Bazley's bounds for two electrons on a sphere around a magnetic monopole

Two electrons on a sphere that is pierced evenly by two flux quanta have H = ½(π₁² + π₂²) + V, with V = 2/r along the chord r, for unit radius. For a radius of 2 bohr the energy is E/4 hartree. The π are kinetic momenta, every Landau level is kept, and there is no Zeeman term. E is the third level with total angular momentum 0, whose states are spatially symmetric.

Bounds are rounded outwards (lower ones down, upper ones up). Gaps and other percentages come from the printed numbers.

Write the state as f(r) times the free state in the lowest Landau level. On f, H = 1 + K + V, and means ⟨…⟩ have the weight r⁵ on [0, 2]. Here Krᵏ = ¼k(k + 6) rᵏ − k(k + 4) rᵏ⁻², so Kr² = −12 + 4r² and Kr⁴ = −32r² + 10r⁴. ⟨Krᵏ⟩ = 0 and ⟨r⟩ = 12/7 give ⟨r²⟩ = 3, ⟨r³⟩ = 16/3, ⟨r⁴⟩ = 48/5, ⟨r⁵⟩ = 192/11, ⟨r⁶⟩ = 32, ⟨r⁷⟩ = 768/13, ⟨r⁸⟩ = 768/7 and ⟨r⁹⟩ = 1024/5.

K has eigenfunctions f₀ = 1, f₁ = 1 − (1/3)r² and f₂ = 1 − (5/6)r² + (5/32)r⁴, at 0, 4 and 10, and ⟨f₁²⟩ = ⟨1 − (2/3)r² + (1/9)r⁴⟩ = 1 − 2 + 16/15 = 1/15 and ⟨f₂²⟩ = ⟨1 − (5/3)r² + (145/144)r⁴ − (25/96)r⁶ + (25/1024)r⁸⟩ = 1 − 5 + 29/3 − 25/3 + 75/28 = 1/84. If P projects on the first n, Schwarz's inequality gives Bazley's V ≥ P(PV⁻¹P)⁻¹P. K plus this smaller operator is an n × n matrix with all other levels untouched, so its levels are lower bounds. V⁻¹ = r/2 needs
⟨f₀|r|f₀⟩ = ⟨r⟩ = 12/7
⟨f₀|r|f₁⟩ = ⟨r − (1/3)r³⟩ = 12/7 − 16/9 = −4/63
⟨f₁|r|f₁⟩ = ⟨r − (2/3)r³ + (1/9)r⁵⟩ = 12/7 − 32/9 + 64/33 = 68/693
⟨f₀|r|f₂⟩ = ⟨r − (5/6)r³ + (5/32)r⁵⟩ = 12/7 − 40/9 + 30/11 = −2/693
⟨f₁|r|f₂⟩ = ⟨r − (7/6)r³ + (125/288)r⁵ − (5/96)r⁷⟩ = 12/7 − 56/9 + 250/33 − 40/13 = −82/9009
⟨f₂|r|f₂⟩ = ⟨r − (5/3)r³ + (145/144)r⁵ − (25/96)r⁷ + (25/1024)r⁹⟩ = 12/7 − 80/9 + 580/33 − 200/13 + 5 = 149/9009.
Normalized, V⁻¹ ≈ [[0.8571, −0.1230, −0.01323], [−0.1230, 0.7359, −0.1615], [−0.01323, −0.1615, 0.6946]], which is inverted before rounding.
For n = 3, inverting and adding K gives [[1.1988, 0.2163, 0.0731], [0.2163, 5.4710, 0.3462], [0.0731, 0.3462, 11.5215]], with third eigenvalue 11.542 < 18, so E − 1 ≥ 11.541.

Rayleigh–Ritz in the same functions gives upper bounds. Here are the bounds on E − 1, with gaps relative to V's shift of this level, about 1.68.
n | lower | upper | gap
3 | 11.541 | 11.722 | 11%
4 | 11.646 | 11.682 | 2.1%
8 | 11.6759 | 11.6773 | 0.083%
16 | 11.677162 | 11.677213 | 0.0030%
32 | 11.6772091 | 11.6772110 | 0.00011%
The last step divides the gap by 0.0030/0.00011 ≈ 27 ≈ 2^4.8, and 98% of the rest is the lower bound's, measured from the middle of the final enclosure. Even functions miss the cusp f′(0)/f(0) = 2/5. Inner projections and Rayleigh–Ritz on 8 powers of r, odd ones included (40 ms), give 11.67721096272 ≤ E − 1 ≤ 11.67721096277. Altogether 12.67721096272 ≤ E ≤ 12.67721096277.